Consistent marginals for a spin-½ chain with XXZ, YZY and XZ terms

Each site n ∈ ℤ has a spin ½, with Pauli matrices Xₙ, Yₙ, Zₙ, and

H = Σₙ [XₙXₙ₊₁Zₙ₊₂ − 0.5 YₙZₙ₊₁Yₙ₊₂ + 2 XₙZₙ₊₁].

Bound the ground-state energy per site, e, by requiring a cluster's density matrix to look translation invariant.

Gaps and percentages come from the printed, rounded numbers, unless stated otherwise.

On sites 1, 2, 3, sharing each term equally among its copies gives

K = X₁X₂Z₃ − (1/2) Y₁Z₂Y₃ + X₁Z₂ + X₂Z₃,

whose translates add up to H. The lowest of the 8 levels of K is −2.3422. The lowest is a root of 16λ⁴ − 104λ² + 89. So e ≥ −2.343 (bounds are verified and rounded outwards). Averaged over translations, the true state has the same reduced density matrix (marginal) on sites 1, 2 and on 2, 3, and minimizing ⟨K⟩ under that condition raises the bound to −2.049. To see what matters, each row below requires one more operator to have the same mean on all its copies in the cluster. Each was picked for its gain and simplicity, from up to 13 tried at that step.

operator | copies' means in the previous optimal density matrix | e ≥ | part of the full gain so far | lost if only this row is dropped (from unrounded values)
Xₙ | 0.89, 0.00, 0.00 | −2.180 | 55% | 82%
Zₙ | −0.18, −0.06, −0.44 | −2.057 | 97% | 25%
ZₙZₙ₊₁ | 0.20, 0.34 | −2.050 | 99.7% | 2%

The multipliers of these conditions add terms that cancel between translates. Rounded, they give the certificate

K′ = X₁X₂Z₃ − 0.5 Y₁Z₂Y₃ + X₁Z₂ + X₂Z₃ + 0.7 X₁ − 0.68 X₂ − 0.02 X₃ − 0.08 Z₁ + 0.48 Z₂ − 0.4 Z₃ − 0.14 Z₁Z₂ + 0.14 Z₂Z₃.

The lowest of the 8 levels of K′ is −2.0624. So e ≥ −2.063. The last row's −2.050 uses the multipliers before rounding, and the full −2.049 uses all the conditions, in separate certificates.

On sites 1…4, equal shares give −1.966, and equal marginals on 1, 2, 3 and on 2, 3, 4 give −1.720.

operator | copies' means in the previous optimal density matrix | e ≥ | part of the full gain so far | lost if only this row is dropped (from unrounded values)
Xₙ | 0.92, 0.54, 0.00, 0.00 | −1.899 | 27% | 37%
Zₙ | −0.20, −0.20, −0.26, −0.59 | −1.821 | 59% | 11%
XₙZₙ₊₁ | −0.67, −0.50, −0.71 | −1.800 | 67% | 26%
YₙZₙ₊₁Yₙ₊₂ | 0.56, 0.19 | −1.752 | 87% | 21%
ZₙZₙ₊₁ | 0.07, 0.20, −0.09 | −1.745 | 90% | 3%
XₙYₙ₊₁Yₙ₊₂ | 0.32, 0.12 | −1.741 | 91% | 2%

Rounded, the multipliers of these conditions give

K″ = 0.5 X₁X₂Z₃ + 0.5 X₂X₃Z₄ − 0.04 Y₁Z₂Y₃ − 0.46 Y₂Z₃Y₄ + X₁Z₂ + 0.98 X₂Z₃ + 0.02 X₃Z₄ + 0.4 X₁ − 0.26 X₂ − 0.14 X₃ + 0.22 Z₂ − 0.14 Z₃ − 0.08 Z₄ − 0.06 Z₁Z₂ + 0.06 Z₂Z₃ + 0.06 X₁Y₂Y₃ − 0.06 X₂Y₃Y₄.

The lowest of the 16 levels of K″ is −1.7513. So e ≥ −1.752. The last row's −1.741 uses the multipliers before rounding, and the full −1.720 uses all the conditions, in separate certificates.

Matrix-product states of bond dimension χ give e ≤ −1.658 (χ = 2), −1.6783 (χ = 4) and −1.6789 (χ = 8 to 32). The best product state found has −1.3642, so the correlation energy is about 0.3147. The table's three lower bounds impose no condition, equal means for the terms of H, and equal marginals. The gap from the third to −1.6789 is given relative to the correlation energy.

cluster | states | no condition | terms of H | marginals | gap | time
1, 2, 3 | 8 | −2.343 | −2.205 | −2.049 | 118% | 0.02 s
1…4 | 16 | −1.966 | −1.803 | −1.720 | 13% | 0.03 s
1…5 | 32 | −1.912 | −1.759 | −1.710 | 9.9% | 0.04 s
1…6 | 64 | −1.853 | −1.736 | −1.6813 | 0.76% | 0.2 s
1…7 | 128 | −1.822 | −1.720 | −1.6805 | 0.51% | 3 s

Hence −1.6805 ≤ e ≤ −1.6789. The lower bound comes from the marginals on sites 1…7, by a separate certificate that is not printed. On sites 1…7, operators outside H close 96% of the gap left at −1.720.

uncertified mean | optimum on 3 spins | on 7 | trial state
XₙXₙ₊₁Zₙ₊₂ | −0.678 | −0.386 | −0.382
YₙZₙ₊₁Yₙ₊₂ | 0.456 | 0.203 | 0.199
XₙZₙ₊₁ | −0.571 | −0.596 | −0.599
Xₙ | 0.432 | 0.592 | 0.593
Zₙ | −0.078 | −0.436 | −0.442
ZₙZₙ₊₁ | 0.315 | 0.070 | 0.067

The optimum has entropy under 0.01 bits on sites 1, 2, 3 but 0.86 on 1, 2, a drop that no translation-invariant state can have. On 1…7 the drop is 0.18 bits.

With coefficient g on O = XₙZₙ₊₁, equal marginals within sites 1…6 and freshly optimized trial states with χ ≤ 16 give:

g | e ≥ | e ≤ | product state | gap | ⟨O⟩ at the optimum | in the trial state
0.5 | −0.848 | −0.825 | −0.625 | 12% | −0.481 | −0.501
1 | −1.108 | −1.094 | −0.870 | 6.3% | −0.545 | −0.562
2 | −1.6813 | −1.6789 | −1.3642 | 0.76% | −0.598 | −0.599
3 | −2.2889 | −2.2851 | −1.8615 | 0.90% | −0.615 | −0.612
4 | −2.9060 | −2.9011 | −2.3599 | 0.91% | −0.619 | −0.619